Saturation field of competing exchange on the breathing pyrochlore lattice, J = (−1, 0.5)

Spins 1/2 sit on the infinite breathing pyrochlore lattice. Its 3D cell has four sites (A1 to A4), and A2(0,0,1) is A2 shifted by (0,0,1) cells. Each cell's twelve bonds form two symmetry classes:
class 1, J₁ = −1: A1–A2, A1–A3, A1–A4, A2–A3, A2–A4, A3–A4 (making tetrahedra)
class 2, J₂ = 0.5: A1–A2(0,0,1), A1–A3(0,−1,0), A1–A4(−1,0,0), A2–A3(0,−1,−1), A2–A4(−1,0,−1), A3–A4(−1,1,0) (making tetrahedra)
H = Σ J Sᵢ·Sⱼ − h Σ Sᶻᵢ counts each bond once, with ħ = 1. Bound h*, the least h at which the fully polarized state is a ground state.

Bounds are rounded outwards (lower ones down, upper ones up), and a tiny safety margin can shift even round values. Gaps come from the printed bounds.

Let p₁, p₂ average the singlet projector Π = 1/4 − S·S by class, and n average ν = 1/2 − Sᶻ. A cell's energy exceeds the polarized state's by 6p₁ − 3p₂ + 4hn. Since 0 ≤ Πᵢⱼ ≤ νᵢ + νⱼ, and the antiferromagnetic couplings sum to 1.5 at A1, h* ≤ 1.5.

Give a magnon, or one flipped spin, the amplitudes u = 1, 1, 1, 1 on A1, A2, A3, A4, changing sign with each step along the second or third axis. A bond's Π is then (Δu)²/2, and by class Σ(Δu)² is 0 and 4 × 2² = 16. So h* ≥ (0.5 × 16)/(2 × 4) = 1.

A search for compact bound states of two, three or four magnons found none that beats one magnon.

Spread the coefficients of 6p₁ − 3p₂ + 4hn over a cluster to make an operator W, perhaps with added terms whose weights cancel over equivalent places. If W ≥ 0, then summing its symmetry copies shows that no state lies below the polarized one, so h* ≤ h. Here is one of 8 clusters tried with tuned weights, the best trade-off of bound and simplicity in its size range:
I, A1 with four of its six neighbours: A1, A2(0,0,1), A3(0,−1,0), A4(−1,0,0), A2
The table has the best h at which a search by Newton's method certified each, to 0.001, with the number of free weights in brackets.
cluster | sites | equal weights | tuned weights | added pair terms | added three-site terms | gap relative to 1.000 | seconds
I | 5 | 1.251 | 1.001 (6) | 1.001 (12) | 1.001 (20) | 0.10% | 0.3

At h = 1.01, number the sites of I from 1 to 5 and share out these weights evenly:
Π, class 1, total 6: 6 over 1–5
Π, class 2, total −3: −0.5 over 1–2; −1 over 1–3, 1–4; −1 over 2–3, 2–4; −0.5 over 3–4
ν, total 4.04: 1.01 over 1; 1.01 over 2; 2.01 over 3, 4; 0.01 over 5
With 1 to 5 flipped spins, W's lowest levels are 0.0050, 0.14, 0.71, 2.0, 4.0. Interval Cholesky factorization proves W ≥ 0.0049 outside the polarized state, where it vanishes, so h* ≤ 1.01. The table's 1.001 comes from a separate certificate at that h, with the weights tuned to seven decimals.

The best upper bound is the table's entry for I with tuned weights, whose certificate isn't printed. So 1.000 ≤ h* ≤ 1.001. The two sides are only 0.001 apart.